A one-dimensional cluster A₃B₂ with contact forces

The real line holds three bosons A of mass 1 and two bosons B of mass 1. H = Σpᵢ²/2mᵢ + Σgᵢⱼδ(xᵢ − xⱼ) over ten pairs (ħ = 1), where g(AA) = −2, g(AB) = −1 and g(BB) = −4. Is A₃B₂ stable, and where is the bottom E of its spectrum?

Decimal bounds, including those on the margin of stability, are rounded outwards (lower ones down, upper ones up). Percentages come from the printed bounds.

A pair of reduced mass μ has the cusp exp(−κ|x|), with κ = −μg: κ(AA) = 2 × 1/2 = 1, κ(AB) = 1 × 1/2 = 1/2 and κ(BB) = 4 × 1/2 = 2. So A₂ is bound at −½ × 1 × 2 = −1, AB is bound at −½ × 1/2 × 1 = −1/4 and B₂ is bound at −½ × 2 × 4 = −4.

Hall–Post: the internal kinetic energy is the sum of the pairs' relative ones with weights (mᵢ + mⱼ)/5, and each weight divides that pair's energy. That gives E ≥ −3 × 1/(2/5) − 6 × (1/4)/(2/5) − 4/(2/5) = −85/4 = −21.2500.

Barta: E is at least the least Hψ/ψ of any positive ψ. The product ψ of the ten cusps cancels every δ, and decays in each gap at the rate a = Σκ of the pairs spanning it. With vᵢ = −∂ᵢ ln ψ/mᵢ, the six orderings up to reflection have
ordering | a | v | Hψ/ψ = −Σ½mv² | probability
AAABB | 3, 4, 3, 7/2 | −3, −1, 1, −1/2, 7/2 | −9/2 − 1/2 − 1/2 − 1/8 − 49/8 = −47/4 | 847/2524
AABAB | 3, 4, 11/2, 7/2 | −3, −1, −3/2, 2, 7/2 | −9/2 − 1/2 − 9/8 − 2 − 49/8 = −57/4 | 231/1262
AABBA | 3, 4, 11/2, 3 | −3, −1, −3/2, 5/2, 3 | −9/2 − 1/2 − 9/8 − 25/8 − 9/2 = −55/4 | 539/2524
ABAAB | 3, 11/2, 11/2, 7/2 | −3, −5/2, 0, 2, 7/2 | −9/2 − 25/8 − 2 − 49/8 = −63/4 | 84/631
ABABA | 3, 11/2, 11/2, 3 | −3, −5/2, 0, 5/2, 3 | −9/2 − 25/8 − 25/8 − 9/2 = −61/4 | 49/631
BAAAB | 7/2, 11/2, 11/2, 7/2 | −7/2, −2, 0, 2, 7/2 | −49/8 − 2 − 2 − 49/8 = −65/4 | 36/631
The least value, in BAAAB, proves E ≥ −65/4 = −16.2500. The probabilities go as 1/Πa, halved for ABABA and BAAAB with no separate mirror image, and averaging gives E ≤ −8642/631 ≤ −13.6957.

The v need not be a gradient. Squaring ∂ᵢ + mᵢvᵢ proves E ≥ −max Σ½mv² whenever the separation speeds of two neighbours, before and after their exchange, add up to at least −2g: 4 for AA, 2 for AB and 8 for BB. The optimum rounds to this, with v reversed and negated in mirror images.
ordering | v | Σ½mv²
AAABB | −3.25, −1.25, 0.75, −0.13, 3.87 | 13.84065
AABAB | −3.11, −1.11, −1.08, 1.8, 3.51 | 13.81535
AABBA | −3.06, −1.06, −1.39, 2.61, 2.9 | 13.8207
ABAAB | −2.96, −2.09, −0.12, 1.88, 3.31 | 13.8173
ABABA | −2.9, −2.33, 0, 2.33, 2.9 | 13.8389
BAAAB | −3.13, −2, 0, 2, 3.13 | 13.7969
In AAABB, for instance, AA has 2 × 2 = 4, AB has −0.88 + 2.88 = 2 with AABAB and BB has 2 × 4 = 8. Hence E ≥ −13.84065.

For an upper bound, let the rate in a gap depend freely on the two groups that it separates: a = 3 for A–A₂B₂, 3.6 for B–A₃B, 4.2 for A₂–AB₂, 5.4 for AB–A₂B and 3.4 for B₂–A₃.
ordering | probability | v | Σ½mv² | contacts Σga
AAABB | 0.2965 | −3, −1.2, 0.8, −0.2, 3.6 | 12.04 | −6 − 8.4 − 3.4 − 14.4 = −32.2
AABAB | 0.1867 | −3, −1.2, −1.2, 1.8, 3.6 | 14.04 | −6 − 4.2 − 5.4 − 3.6 = −19.2
AABBA | 0.2240 | −3, −1.2, −1.2, 2.4, 3 | 13.32 | −6 − 4.2 − 21.6 − 3 = −34.8
ABAAB | 0.1452 | −3, −2.4, 0, 1.8, 3.6 | 15.48 | −3 − 5.4 − 10.8 − 3.6 = −22.8
ABABA | 0.0871 | −3, −2.4, 0, 2.4, 3 | 14.76 | −3 − 5.4 − 5.4 − 3 = −16.8
BAAAB | 0.0605 | −3.6, −1.8, 0, 1.8, 3.6 | 16.20 | −3.6 − 10.8 − 10.8 − 3.6 = −28.8
The unrounded entries give E ≤ −13.7552, and sums of 3, 8 and 24 such functions, with identical particles told apart and then symmetrized, give −13.7735, −13.7898 and −13.7958 (3.2 s).

Against E ≤ −13.7958, relative gaps are 54% for Hall–Post, 18% for Barta and 0.21% for the unrounded v, whose bound is −13.8244 (10 ms). Uncertified, the optimum's multipliers (and the trial state) give probability 0.266 (0.281) to AAABB, 0.227 (0.226) to AABBA and 0.187 (0.186) to AABAB, the trial state's three likeliest orderings, while ⟨δ⟩ is 1.64 (1.63) for AA, 1.45 (1.45) for AB and 2.28 (2.27) for BB.

The same bound on the fragments gives thresholds of −8 for B₂ + A₃, at least −7.9943 for A + A₂B₂, at least −6.0295 for A₂ + AB₂, at least −5.8985 for B + A₃B and at least −2.1332 for AB + A₂B. So A₃B₂ is stable, by at least 5.7958 and at most 5.8244, against B₂ + A₃.